Inner projections for two electrons on a 4-sphere, with screened Coulomb repulsion

Two electrons on the surface of a 4-sphere in ℝ⁵ have H = −½(∇₁² + ∇₂²) + V, with V = 10/(0.25r + r³) along the chord r, for unit radius. E is the second level of symmetry ¹D°, whose states are functions of r times (x₁y₂ − x₂y₁)(z₁ − z₂) + (x₁z₂ − x₂z₁)(y₁ − y₂).

Bounds are rounded outwards (lower ones down, upper ones up). Gaps come from the printed numbers.

Write the state as f(r) times the free state with orbital momenta 1 and 2. On f, H = 7 + K + V, and means ⟨…⟩ have the weight r⁷(4 − r²)² on [0, 2]. Here Krᵏ = ¼k(k + 12) rᵏ − k(k + 6) rᵏ⁻², so Kr = −7/r + (13/4)r and Kr² = −16 + 7r². Its levels are 0, 7, 16, 27, … ⟨Krᵏ⟩ = 0 and ⟨r⟩ = 640/429 give ⟨r⁻¹⟩ = 160/231, ⟨r²⟩ = 16/7, ⟨r³⟩ = 512/143, ⟨r⁴⟩ = 40/7, ⟨r⁵⟩ = 2048/221, ⟨r⁶⟩ = 320/21 and ⟨r⁷⟩ = 8192/323.

Schwarz's inequality gives V ≥ |g⟩⟨g|/⟨g²/V⟩ for any g. Choosing g = (K − ε)f makes this weaker repulsion solvable: it lifts as many of K's levels above ε as the quadratic form G = ⟨fg⟩ + ⟨g²/V⟩ has negative directions. Try f = 1 − (7/16)r², with Kf = 7 − (49/16)r² and 1/V = (0.25r + r³)/10:
⟨f²⟩ = ⟨1 − (7/8)r² + (49/256)r⁴⟩ = 1 − 2 + 35/32 = 3/32
⟨(0.25r + r³)f²⟩ = ⟨(1/4)r + (25/32)r³ − (847/1024)r⁵ + (49/256)r⁷⟩ = 160/429 + 400/143 − 1694/221 + 1568/323 = 49814/138567.
So G = (24907/692835)(ε − 7)² − (3/32)(ε − 7), negative from 7.000 to 9.608. Hence E − 7 ≥ 9.607.

At ε = 11.06, one of two levels must be lifted:
f = 1 − 2.85r + 1.4r²
g = 19.95/r − 33.46 + 22.2585r − 5.684r²
⟨fg⟩ ≈ −0.323438
⟨g²/V⟩ ≈ 0.323273.
G ≈ −0.000165 < 0, so E − 7 ≥ 11.06. Bazley's projection on 2, 3, 4, 8 and 16 of K's eigenfunctions gives 10.368, 11.097, 11.1645, 11.174473 and 11.174484985.

Building f from the first n of 1, r, r², …, with Rayleigh–Ritz in the same, encloses E − 7. Gaps are relative to V's shift of this level, about 4.17.
n | lower | upper | gap | time
3 | 11.06 | 11.23 | 4.1% | 10 ms
4 | 11.17376 | 11.17473 | 0.023% | 20 ms
6 | 11.1744828 | 11.1744853 | 6.0×10⁻⁵% | 30 ms
8 | 11.17448480 | 11.17448510 | 7.2×10⁻⁶% | 40 ms
12 | 11.17448504821 | 11.17448504835 | 3.4×10⁻⁹% | 90 ms
So 18.17448504821 ≤ E ≤ 18.17448504835.